The electric field gradient at Cl in chlorine dioxide from energy bounds alone

Chlorine dioxide, ClO₂, lies in the yz plane, with z pointing from Cl along the bisector of its two equal bonds. It has Cl–O = 1.52 Å and ∠OClO = 118°. Ĥ is the Coulomb Hamiltonian of 17 electrons (16 more are frozen) in 11 orbitals: 3b₂² 6a₁² 7a₁² 2b₁² 4b₂² 5b₂² 8a₁² 1a₂² 3b₁¹ of Hartree–Fock (ROHF) in cc-pVDZ, and the 2 virtual combinations closest to the STO-3G space. Its rounded integrals define a finite-basis problem, not the continuum one. Energies are in mEh, with totals counted from E(ROHF) = −608.944 Eh. The spin-averaged Fock levels are 3b₂ −1382 (80% on O), 6a₁ −1017 (53% on O), 7a₁ −716 (51% on O), 2b₁ −708 (66% on Cl), 4b₂ −707 (72% on O), 5b₂ −524 (100% on O), 8a₁ −516 (85% on O), 1a₂ −512 (100% on O), 3b₁ −239 (65% on O), 9a₁ 283 (60% on O) and 6b₂ 360 (52% on Cl). Percentages are uncertified weights of orbitals on sets of like atoms and, below, of vectors in excitations i → a of the ROHF determinant (only the largest are listed).

ψ is the lowest of 1350 ²B₁ states (in C₂v), and A is the electric field gradient at Cl, Σq(3x² − r²)/r⁵ over all other charges q, about that nucleus (in a.u.). Operators are projected on these states. Enclose ⟨A⟩ in ψ from the concavity of the lowest energy of Ĥ + λA, using a sharp floor under the second level and these trial states, found anew at each λ in fixed orbitals: Ritz vectors in the Hartree–Fock determinant's Krylov spaces. Bounds are rounded outwards. Widths are taken from the printed bounds; other table entries, intermediate steps and diagnostics use unrounded values.

As exceptions, the worked example's bounds on ⟨A⟩, its δ, each λ* and ratios quoted in the text come from the printed numbers. The Ritz bound U is rounded up, and Temple's L down.

Shell by shell, ROHF gives −0.313 (nuclei and frozen electrons) + 2×0.517 (3b₂) + 2×0.138 (6a₁) + 2×1.479 (7a₁) − 2×3.514 (2b₁) + 2×1.232 (4b₂) + 2×0.080 (5b₂) + 2×0.539 (8a₁) + 2×0.022 (1a₂) − 2.584 (3b₁) ≈ −1.91. A's spectrum lies between A₋ = −12.2 and A₊ = 15.5. With ψ as a trial state, the lowest ²B₁ level of Ĥ + λ(A + 1.9) obeys E₀(λ) ≤ E₀(0) + λ(⟨A⟩ + 1.9). So ⟨A⟩ is enclosed by a Ritz bound U ≥ E₀(0) and Temple's L = E − σ²/(β − E) ≤ E₀(±λ), where E and σ are a trial state's mean energy and spread. β is the second level (at λ = 0, 57% 2b₁ → 3b₁) rounded down, and is proved by an untimed Cholesky factorization after lifting the lowest state. λ is in mEh per a.u.

Krylov 4 (4 functions) has U = −107.8. At λ = 20, L = −132.16 − 121.53²/(180 + 132.16) ≈ −179.5, so ⟨A⟩ ≥ −1.9 + (−179.5 + 107.8)/20 ≈ −5.5. At λ = −10, L = −109.10 − 65.231²/(164 + 109.10) ≈ −124.7, so ⟨A⟩ ≤ −1.9 + (−107.8 + 124.7)/10 ≈ −0.2.
λ | E | σ | β | L | ⟨A⟩
−50 | −213.1 | 170 | 9 | −343.9 | ≤ 2.9
−20 | −119.5 | 81.4 | 152 | −143.9 | ≤ 0.0
−10 | −109.1 | 65.2 | 164 | −124.7 | ≤ −0.2
−5 | −107.4 | 65.0 | 171 | −122.6 | ≤ 1.1
−2 | −107.4 | 67.6 | 176 | −123.6 | ≤ 6.0
0 | −107.8 | 70.3 | 179 | −125.1 | –
5 | −110.5 | 80.1 | 186 | −132.2 | ≥ −6.8
10 | −115.5 | 93.0 | 189 | −143.9 | ≥ −5.6
20 | −132.2 | 122 | 180 | −179.5 | ≥ −5.5
50 | −226.6 | 167 | 110 | −309.9 | ≥ −6.0
100 | −459.0 | 174 | −64 | −535.9 | ≥ −6.2

Summed over excited states, the uncertified curvature −E₀″(0) is χ = 2×3.37²/292 (57% 2b₁ → 3b₁) + 2×1.36²/316 (57% 8a₁ → 9a₁) + 2×1.10²/343 (59% 8a₁ → 9a₁) + 2×1.23²/767 (34% 5b₂ 8a₁ → 9a₁ 6b₂) + … ≈ 0.116. If the uncertainty δ = U − L(0) = 17.3 and χ stayed constant, ±λ would give a width of 2δ/λ + χλ, which is least, 4.0, at λ* = √(34.6/0.116) ≈ 17. Of the actual 5.3, rounding aside, about 55% comes from the errors of L, 31% from curvature and the rest from the error of U. Upper bounds E cannot replace L: doing so at λ = ±2 would claim [−2.30, −2.13], and miss the true −2.52.

For each trial space, trying round λ in a range set by λ*, the excitation gap and A's spread, and with the width in units of 0.605, the distance from ROHF's −1.911 to the uncertified true −2.516:
trial | dimension | ms each | δ | λ* | best λ tried | lower | upper | width
ROHF | 1 | <0.1 | 840 | 120 | 50, −20 | A₋ | A₊ | 46
Krylov 2 | 2 | 5 | 120 | 45 | ±20 | −11 | 6 | 28
Krylov 4 | 4 | 7 | 17 | 17 | 20, −10 | −5.5 | −0.2 | 8.8
Krylov 6 | 6 | 9 | 4.8 | 9.1 | ±10 | −3.8 | −1.5 | 3.8
Krylov 8 | 8 | 10 | 0.95 | 4.0 | ±5 | −3.01 | −2.05 | 1.6
Krylov 12 | 12 | 14 | 0.024 | 0.64 | ±0.5 | −2.60 | −2.43 | 0.28
Krylov 16 | 16 | 18 | 0.00026 | 0.067 | ±0.05 | −2.525 | −2.507 | 0.030

From Krylov 4 to Krylov 16, δ shrinks 65000-fold and the width 290-fold. The ROHF value, −1.9108, is first excluded by Krylov 8, and Krylov 16 proves that correlation in this space lowers ⟨A⟩ by 0.596 to 0.615 a.u. ⟨A⟩ is negative, as Krylov 4 is the first to prove. Of the uncertified shift, −0.605, changes of occupation (chiefly 5b₂ −0.047, 1a₂ −0.049, 3b₁ +0.062, 9a₁ +0.084 and 6b₂ +0.061) supply 0.068. The other −0.673 is off-diagonal, A_pq times the density matrix, with its largest terms from 2b₁–3b₁ (2×3.04×(−0.0592) ≈ −0.36), 8a₁–9a₁ (2×0.829×(−0.120) ≈ −0.20) and 7a₁–9a₁ (2×1.40×0.0231 ≈ 0.065).

Varying ∠OClO, with new orbitals but λ kept near its best value above, Krylov 16 gives:
∠OClO | ROHF value | β − U | δ | λ | lower | upper
90° | −1.8 | 238 | 0.00073 | ±0.1 | −2.358 | −2.331
118° | −1.91 | 292 | 0.00026 | ±0.05 | −2.525 | −2.507
140° | −1.73 | 215 | 0.0037 | ±0.2 | −2.578 | −2.517
160° | −1.49 | 135 | 0.063 | ±0.5 | −2.79 | −2.47